Boundary terms in a cluster bound for the spinless t–V model on the comb at n = 1/2

Spinless fermions move on an infinite one-dimensional lattice with sites A and B in each cell. Each cell's bonds, with the far end's cell offset in brackets, are of two types:
  α (backbone): A–A(1), with t = 1
  β (teeth): A–B, with t = 1.5
Coordination numbers are 3 for A, and 1 for B.

  H = Σ_bonds [−t T_ij + V q_i q_j],

with T_ij = c†_i c_j + h.c. and q_i = n_i − ½. Here V = 1. There are n = 1/2 fermions per site, or 1 per cell, and e is the ground-state energy per site.

Take the cluster A0 A1 B1 A2 B2 A3 B3 A4, with sites numbered 1 to 8 in that order. Sites are named by position, so B1 is site B of cell 1. Which equalities between the means of equivalent operators raise its lower bound on e most, starting from equal weights?

Bounds are rounded outwards (lower ones down, upper ones up). Gaps and percentages come from the printed numbers.

Averaging a ground state over the lattice's symmetries keeps its energy and gives equivalent terms equal means. So if a cluster operator h has the same total coefficient, for each type of term, as one cell of H, then 2e = ⟨h⟩, which is at least the lowest level λ of h over all sectors of particle number. Particle–hole symmetry makes a chemical potential unnecessary. A cluster's means refer to the lowest state of h, or to a mixture if there are several. The cluster has the bonds α 12 24 46 68, β 23 45 67. Equal weights give
  h = −0.25(T_12 + T_24 + T_46 + T_68) − 0.5(T_23 + T_45 + T_67) + 0.25(q_1 q_2 + q_2 q_4 + q_4 q_6 + q_6 q_8) + (1/3)(q_2 q_3 + q_4 q_5 + q_6 q_7),
and e ≥ −0.960298. The largest sector has 70 states. Some of the means that should agree are (uncertified)
  T_12 0.413, T_24 0.192;
  q_1 q_2 −0.067, q_2 q_4 −0.024;
  T_23 0.880, T_45 0.958;
  q_2 q_3 −0.203, q_4 q_5 −0.233.

Upper bounds come from trial states. Uncorrelated sites, filled at random, have energy 0. A Hartree–Fock state with about equal densities on equivalent sites gives e ≤ −0.942719. A matrix-product state of bond dimension 16 gives e ≤ −0.947883. A gap is the distance from a lower bound to −0.947883, relative to the energy 0.947883 gained over the uncorrelated sites.

If operators F and G are equivalent in the lattice, a multiple of F − G may be added to h, and the best one forces ⟨F⟩ = ⟨G⟩. Below, operators are averaged over the permutations generated by (1 8)(2 6)(3 7). For the five types of operator whose means disagree most, among simple ones on up to three orbitals, imposing just the most violated relation gives
  T_12 − T_24, with mean 0.221: e ≥ −0.949500;
  q_2 T_34 − q_2 T_13, with mean 0.083: e ≥ −0.951809;
  T_45 − T_23, with mean 0.078: e ≥ −0.950397;
  T_27 − T_15, with mean 0.064: e ≥ −0.958935;
  q_2 q_4 − q_1 q_2, with mean 0.043: e ≥ −0.955230.
Each step below makes such trials and keeps the best, reoptimizing all coefficients. An arrow is a translation, and ~ another symmetry.
step | F | G | their sites | ⟨F⟩, ⟨G⟩ before | both after | lower bound | its rise as a share of the starting gap
1 | T_12 | T_24 | A0 A1 → A1 A2 | 0.413, 0.192 | 0.264 | −0.949500 | 87%
2 | q_1 q_3 | q_3 q_4 | A0 B1 ~ B1 A2 | 0.030, 0.016 | 0.020 | −0.948934 | 4.6%
3 | T_27 | T_15 | A1 B3 → A0 B2 | −0.035, −0.073 | −0.034 | −0.948494 | 3.5%
4 | q_2 T_78 | q_1 T_56 | A1 B3 A4 → A0 B2 A3 | 0.008, 0.001 | 0.003 | −0.948436 | 0.5%

Steps 2, 3 and 4 bring in operators that h did not contain. Rounded to three decimals, the final certificate adds to h
  0.182(T_12 − T_24) + 0.159(q_1 q_3 − q_3 q_4) + 0.046(T_27 − T_15) + 0.024(q_2 T_78 − q_1 T_56).
With 0, 1, 2, … fermions the lowest levels are about 0.50, −0.62, −1.44, −1.897, −1.897, −1.897, −1.44, −0.62, 0.50. The proved minimum gives e ≥ −1.896872/2 = −0.948436.

Optimizing the weights of H's terms imposes 4 relations and gives −0.948907. Whole families add to that:
family | more relations | lower bound | share of that gap closed
+ q_k T_ij | 12 | −0.948034 | 85%
+ T_ij | 1 | −0.948387 | 51%
+ q_i q_j | 4 | −0.948730 | 17%
+ the families on up to two orbitals together | 5 | −0.948113 | 78%
+ the families on up to three orbitals together | 17 | −0.947975 | 91%
The single families' largest mismatches at the optimized weights are q_5 T_14 0.031 against q_3 T_26 0.015; T_27 −0.034 against T_15 −0.073; q_2 q_7 −0.006 against q_1 q_5 −0.014.
The last row took 0.4 s from a warm start, and the four chosen relations reach 96% of its gain over their starting point.

Result: −0.947975 ≤ e ≤ −0.947883, a gap of 0.0097%. The lower bound comes from adding the families on up to three orbitals together, by a separate certificate that is not shown.